TM gap above band 4 of a rectangular photonic crystal of round rods, with plane group pg

Light in the plane of an infinite crystal obeys −∇²E = (2πν)² εE, for the field perpendicular to the plane, where ν is 1 over the vacuum wavelength. The cell is spanned by perpendicular vectors of lengths 1 and 0.8. With centres in fractional coordinates, ε = 12 in discs of radius 0.13 centred at (0.35, 0.15) and (0.65, 0.65); ε = 12 in discs of radius 0.1 centred at (0, 0) and (0, 1/2); and ε = 1 elsewhere. Bound max ν₄(k) and min ν₅(k) over the Brillouin zone.

Bounds, including that on |k|, are rounded outwards (lower ones down, upper ones up). So are the percentages that bound gap/midgap, which come from the printed bounds on ν.

Wave vectors are listed in the reciprocal basis, so exp(2πi G·r) is periodic for integers G = (h, j), and |G|² = h² + 1.5625j². The discs fill f = 2×π×0.13²/0.8 ≈ 0.1327 and 2×π×0.1²/0.8 ≈ 0.07854 of the cell. So ε has mean 3.324 and Fourier coefficients 11 × Σ f F S, where F = 2J₁(x)/x at x = 2π|G| × radius, and S is the mean of exp(−2πi G·r) over the centres. These are the first few, with each entry calculated from unrounded values:

G | G² | x | F | S | coefficient
(1, 0) | 1 | 0.82, 0.63 | 0.919, 0.951 | −0.588, 1 | 0.033
(0, 1) | 1.5625 | 1.02, 0.79 | 0.875, 0.925 | 0, 0 | 0
(1, 1) | 2.5625 | 1.31, 1.01 | 0.801, 0.879 | −0.655 − 0.476i, 0 | −0.765 − 0.556i
(2, 0) | 4 | 1.63, 1.26 | 0.702, 0.815 | −0.309, 1 | 0.388
(2, 1) | 5.5625 | 1.93, 1.48 | 0.603, 0.749 | 0.769 + 0.559i, 0 | 0.677 + 0.492i
(0, 2) | 6.25 | 2.04, 1.57 | 0.562, 0.722 | −0.309 − 0.951i, 1 | 0.370 − 0.780i
(1, 2) | 7.25 | 2.20, 1.69 | 0.506, 0.682 | 0.182 + 0.559i, 1 | 0.724 + 0.413i

Write [g] for a function's matrix in the kept plane waves. Ritz's method, with [ε], gives upper bounds. By Cauchy–Schwarz, multiplication by a positive g is at least the operator that is [1/g]⁻¹ on those waves and 0 on the rest. Apply that to g = c − ε, with a constant c > 12. The omitted waves then decouple and see ε = c. So replacing [ε] by c − [1/g]⁻¹ gives lower bounds, so long as each omitted wave has |k + G|² ≥ cν².

Symmetry and time reversal leave 1/4 of the zone, a quadrilateral with corners Γ = (0, 0), X = (1/2, 0), Y = (0, 1/2) and S = (1/2, 1/2). There |k| ≤ 0.801, so c = (least omitted |G| − 0.801)²/0.85², rounded down, serves up to ν = 0.85. Where a coarse search puts the edges:

waves | next G² | c | ν₄ at Γ | ν₅ at (0, 3/8) | time
15 | 6.25 | 3.99 | ≤ 0.596, no lower bound | ≤ 0.809, no lower bound | 5 ms
47 | 18.0625 | 16.4 | [0.535, 0.577] | [0.673, 0.749] | 13 ms
133 | 55.0625 | 60.6 | [0.5683, 0.5732] | [0.7301, 0.7377] | 76 ms
353 | 140.5625 | 169 | [0.57173, 0.57266] | [0.7349, 0.7365] | 0.98 s

With 353 waves, the symmetry points and corners have:

k | vacuum ν² | ν₄ | ν₅
Γ | 0, 1 (×2), 25/16 (×2) | [0.571, 0.573] | [0.792, 0.794]
X | 1/4 (×2), 29/16 (×4) | [0.569, 0.571] | [0.787, 0.790]
Y | 0.39 (×2), 1.39 (×4) | [0.511, 0.513] | [0.739, 0.742]
S | 0.64 (×4), 2.64 (×4) | [0.455, 0.457] | [0.779, 0.781]

The quadratic form is convex in k. So on a triangle, the top Ritz value in the centre's four lowest states is greatest at a corner, and bounds ν₄ from above. Five triangles give ν₄ ≤ 0.6145:

corners | its ν there
Γ, Y, (1/4, 1/4) | 0.6145, 0.5418, 0.5502
Γ, X, (1/4, 1/4) | 0.5892, 0.5851, 0.5598
(1/4, 1/4), Y, S | 0.5504, 0.5513, 0.4761
(1/4, 1/4), X, (1/2, 1/4) | 0.5465, 0.5946, 0.5328
(1/4, 1/4), (1/2, 1/4), S | 0.5541, 0.5307, 0.4672

For ν₅, take the lower-bound form, replace it by its tangent in k at the centre, and add a large penalty, of rank four, on its own four lowest states there. The least eigenvalue is then at most ν₅², and concave in k, so it's least at a corner. Five triangles give ν₅ ≥ 0.7051, as the worst cell keeps the better bound that the same test gave on a larger cell, from which it was cut:

corners | its ν there | bound kept from a larger cell
Γ, Y, (1/4, 1/4) | 0.7606, 0.6962, 0.7471 | 0.7051 on Γ, Y, S
Γ, X, (1/4, 1/4) | 0.7716, 0.7708, 0.7431 | –
(1/4, 1/4), Y, (1/4, 1/2) | 0.7439, 0.7182, 0.7501 | –
(1/4, 1/4), (1/4, 1/2), S | 0.7396, 0.7528, 0.7682 | –
(1/4, 1/4), X, S | 0.7502, 0.7539, 0.7436 | –

Now bisect the worst cell repeatedly, each half keeping its parent's bound if that is better.

triangles | max ν₄ ≤ | min ν₅ ≥ | gap/midgap ≥ | time
2 + 2 | 0.6418 | 0.6977 | 8.3% | 0.8 s
5 + 5 | 0.6145 | 0.7051 | 13.7% | 2.3 s
20 + 20 | 0.5761 | 0.7337 | 24.0% | 10 s
80 + 80 | 0.5728 | 0.7347 | 24.7% | 41 s

So 0.5728 < ν < 0.7347 has no TM mode. Conversely ν₄ ≥ 0.57173 at Γ and ν₅ ≤ 0.7365 at (0, 3/8), which encloses both edges and limits the ratio to 25.2%. Before rounding, the cutoff's uncertainty in those two levels makes up 88% of the enclosures' combined width. Those two Ritz states hold 93% and 73% of their electric energy where ε = 12.

TE modes fill this gap: band 2 runs from below 0.417 at X to above 0.715 at Γ and band 4 runs from below 0.68 at S to above 0.849 at Γ.

With 147 waves and other sizes:

radius | max ν₄ | min ν₅
0.115, 0.085 | [0.617, 0.627] | [0.802, 0.816]
0.125, 0.095 | [0.581, 0.590] | [0.751, 0.763]
0.135, 0.105 | [0.552, 0.559] | [0.703, 0.714]
0.145, 0.115 | [0.527, 0.533] | [0.659, 0.669]

Raising ε anywhere lowers every frequency, so 0.627 < ν < 0.659 stays free of TM modes even if each radius errs independently by up to 0.015.